The saturation field of the spin-1 Heisenberg J₁–J₂ chain with biquadratic exchange

Each site n ∈ ℤ has a spin Sₙ of length 1 (ħ = 1), and

H = H₀ − h Sᶻ_total, with H₀ = Σₙ [Sₙ·Sₙ₊₁ + 0.5 Sₙ·Sₙ₊₂ − 2 (Sₙ·Sₙ₊₁)² − (Sₙ·Sₙ₊₂)²].

Bracket h_sat, the least h at which the polarized state is a ground state.

Bounds, and their ratios to the one-magnon threshold h₁, are rounded outwards (lower ones down, upper ones up), sometimes with a tiny safety margin. Those ratios and the excesses come from the printed numbers.

The polarized state has ⟨H₀⟩ = 1 + 0.5 × 1 − 2 × 1 − 1 = −1.5 per site. A magnon (one spin lowered by a step) of momentum k costs h + T(k), with T(k) = −3 + 2 cos k + cos 2k.

With u = cos k, h + T = h + 2u² + 2u − 4. This is h at k = 0 and h − 4 at k = π. Over all k, the largest root in h occurs at cos k = −1/2. Below it a magnon lowers the energy, so h_sat ≥ h₁ = 4.5, where h + T = 2(u + 0.5)².

N magnons that change H₀ by E prove h_sat ≥ −E/N. A site named twice is lowered twice. On Bloch sums of the magnon pairs S₁S₁, S₁S₂, S₁S₃ and S₁S₄ with momentum 0, H₀ changes by [[−18, 6, 3, 0], [6, −6, 2, 1], [3, 2, −6.5, 2], [0, 1, 2, −6]], with lowest level at most −20.8063, so h_sat ≥ 10.4031, above h₁. Each row below limits the span from the first magnon to the last, in sites, which cramps the larger N.

N | greatest span | states | momentum | mean span | h_sat ≥ | above h₁?
2 | 48 | 49 | 0 | 0.2 | 10.4034 | yes
3 | 24 | 324 | 0.67π | 12.6 | 8.3972 | yes
4 | 12 | 430 | 0 | 7.1 | 10.2013 | yes
5 | 8 | 378 | 0.78π | 6.5 | 8.3038 | yes
6 | 6 | 216 | 0 | 5.2 | 8.2091 | yes

The two magnons favour S₁S₁ (84.9%), S₁S₂ (12.7%) and S₁S₃ (2.2%), with the rest spread over other configurations.

From above, H is the sum of the translates of

K = (1/2) (S₁·S₂ + S₂·S₃ + S₁·S₃) − (S₁·S₂)² − (S₂·S₃)² − (S₁·S₃)² − h[(1/3) (Sᶻ₁ + Sᶻ₂ + Sᶻ₃)],

whose polarized state lies below all its states with 1, 2, 3 and 4 magnons beyond h ≈ 4.500, 11.25000, 7.500 and 5.625 respectively (no larger number needs more than the highest of these), so h_sat ≤ 11.25001. Longer runs of sites, and added terms that cancel between translates, give these upper bounds:

cluster | equal shares | best terms added | excess over 10.4034 | time
S₁S₂S₃ | 11.25001 | 11.25001 | 8.1% | 0.06 s
S₁…S₄ | 11.663 | 10.506 | 0.99% | 0.1 s
S₁…S₅ | 11.978 | 10.477 | 0.71% | 0.4 s

So 10.4034 ≤ h_sat ≤ 10.477, which is 2.3 to 2.4 times h₁. The lower bound comes from the row with N = 2 and greatest span 48, and the upper from the row S₁…S₅, by separate certificates that are not printed.

With coupling g on (Sₙ·Sₙ₊₂)², and 2, 3 and 4 magnons kept within spans of only 32, 16 and 10 sites, which can understate or hide their binding:

g | h₁ | reached at | from 2 to 4 magnons | best upper bound on S₁…S₅
−0.25 | 4.5 | cos k = −1/2 | 9.0199 (N = 2) | 9.0394
−0.5 | 4.5 | cos k = −1/2 | 9.4551 (N = 2) | 9.4943
−1.5 | 4.5 | cos k = −1/2 | 11.4311 (N = 2) | 11.5304
−2 | 4.5 | cos k = −1/2 | 12.5147 (N = 2) | 12.6337
−3 | 4.5 | cos k = −1/2 | 14.7879 (N = 2) | 14.9327